Four estimates tested against bounds for the quantum Blume–Capel model on a triangle

The bonds ⟨ij⟩ are 1–2, 1–3, 2–3. For spins 1, H = Σ J SᵢᶻSⱼᶻ + Σ D (Sᵢᶻ)² − Σ h Sᵢˣ. On which side of the lowest eigenvalue E₀ do the usual estimates from three moments of a state φ fall?
  (a) J = 1; D = 3; h = 2; φ is built from a configuration of lowest energy
  (b) J = −1; D = 2; h = 4; φ is built from a configuration of lowest energy

Bounds are rounded outwards (lower ones down, upper ones up), while estimates and Ritz values are rounded to the nearest. Percentages come from the rounded numbers as printed.

(a) To avoid roots, write each coefficient as ψ times √2 for every site with Sᶻ = 0. No off-diagonal element is positive, so by Perron–Frobenius some ground state is nonnegative and has every symmetry. Up to the site permutations (1 2 3) and (1 2), and flipping all spins, the amplitudes (with their weights) are ψ₁ on ↑↑↑ (2), ψ₂ on ↑↑0 (12), ψ₃ on ↑↑↓ (6), ψ₄ on ↑00 (24), ψ₅ on ↑0↓ (12), ψ₆ on 000 (8). The weight w counts the configurations that share an amplitude, times 2 for each site with Sᶻ = 0. H is symmetric for the squared norm Σ wψ², and ⟨H⟩ = Σ wψ(Hψ)/Σ wψ². On the amplitudes, H acts as
  (Hψ)₁ = 12ψ₁ − 6ψ₂
  (Hψ)₂ = −ψ₁ + 7ψ₂ − ψ₃ − 4ψ₄
  (Hψ)₃ = −2ψ₂ + 8ψ₃ − 4ψ₅
  (Hψ)₄ = −2ψ₂ + 3ψ₄ − 2ψ₅ − 2ψ₆
  (Hψ)₅ = −2ψ₃ − 4ψ₄ + 5ψ₅
  (Hψ)₆ = −6ψ₄

φ = (0, 0, 0, 0, 0, 1) has Hφ = (0, 0, 0, −2, 0, 0) and H²φ = (0, 8, 0, −6, 8, 12). Its means of H, H² and H³ are 0/8, 96/8, 288/8, so its energy is η = 0, with variance σ² = 12 and third central moment κ = 36. In the span of φ and Hφ, the Ritz values are η + y ± √(y² + σ²) with y = κ/(2σ²), here 3/2 ± √(9/4 + 12) ≈ −2.275, 5.275, and φ's squared overlap with the lower state is p = [1 + y/√(y² + σ²)]/2 ≈ 0.699.

For any positive ψ, the lowest level is a weighted average of the entry-by-entry ratios Hψ/ψ, as the overlap of ψ with that nonnegative ground state shows. So the least ratio is a lower bound (Barta), while ⟨H⟩ is an upper bound. ψ = (5, 12, 8, 26, 15, 51) gives Hψ = (−12, −33, −20, −78, −45, −156), with ratios of about −2.4, −2.75, −2.5, −3, −3, −3.06. The least gives E₀ ≥ −52/17 ≥ −3.0589, and ⟨H⟩ = (−120 − 4752 − 960 − 48672 − 8100 − 63648)/(50 + 1728 + 384 + 16224 + 2700 + 20808) ≤ −3.0136.

Hence −3.0589 ≤ E₀ ≤ −3.0136, a gap of 1.5% of the trial energy's depth below the best unsymmetrized configuration (at 0). Numerically (uncertified) E₀ ≈ −3.0147, so the lower bound has 98% of the slack.

Set against that enclosure, the estimates from φ (with the Ritz values and p unrounded) are
  Weinstein, η − σ: −3.464, below E₀
  Temple, η − σ²/(β − η) with the upper Ritz value for β: −2.275, above E₀
  Davidson, which multiplies the lower Ritz value's gain on η by 2 − p: −2.960, above E₀
  connected moments, η − σ⁴/κ: −4.000, below E₀
Temple's formula has returned the lower Ritz value, an upper bound: it needs a β that is at most the second level.

(b) Now
  (Hψ)₁ = 3ψ₁ − 12ψ₂
  (Hψ)₂ = −2ψ₁ + 3ψ₂ − 2ψ₃ − 8ψ₄
  (Hψ)₃ = −4ψ₂ + 7ψ₃ − 8ψ₅
  (Hψ)₄ = −4ψ₂ + 2ψ₄ − 4ψ₅ − 4ψ₆
  (Hψ)₅ = −4ψ₃ − 8ψ₄ + 5ψ₅
  (Hψ)₆ = −12ψ₄

φ = (0, 0, 0, 0, 0, 1) has Hφ = (0, 0, 0, −4, 0, 0) and H²φ = (0, 32, 0, −8, 32, 48). Its means of H, H² and H³ are 0/8, 384/8, 768/8, so η = 0, with σ² = 48 and κ = 96. The Ritz values are 1 ± √(1 + 48) ≈ −6.000, 8.000, and p ≈ 0.571.

ψ = (39, 40, 26, 46, 33, 59) gives Hψ = (−363, −378, −242, −436, −307, −552), with ratios of about −9.31, −9.45, −9.31, −9.48, −9.30, −9.36. The least gives E₀ ≥ −218/23 ≥ −9.4783, and ⟨H⟩ = (−28314 − 181440 − 37752 − 481344 − 121572 − 260544)/(3042 + 19200 + 4056 + 50784 + 13068 + 27848) ≤ −9.4151.

Hence −9.4783 ≤ E₀ ≤ −9.4151, a gap of 0.67% of the trial energy's depth below the best unsymmetrized configuration (at 0). Numerically E₀ ≈ −9.4154, so the lower bound has over 99% of the slack.

Set against that enclosure, the estimates from φ (with the Ritz values and p unrounded) are
  Weinstein: −6.928, above E₀
  Temple: −6.000, above E₀
  Davidson: −8.571, above E₀
  connected moments: −24.000, below E₀
Weinstein's interval η ± σ always holds some level, but here not the lowest.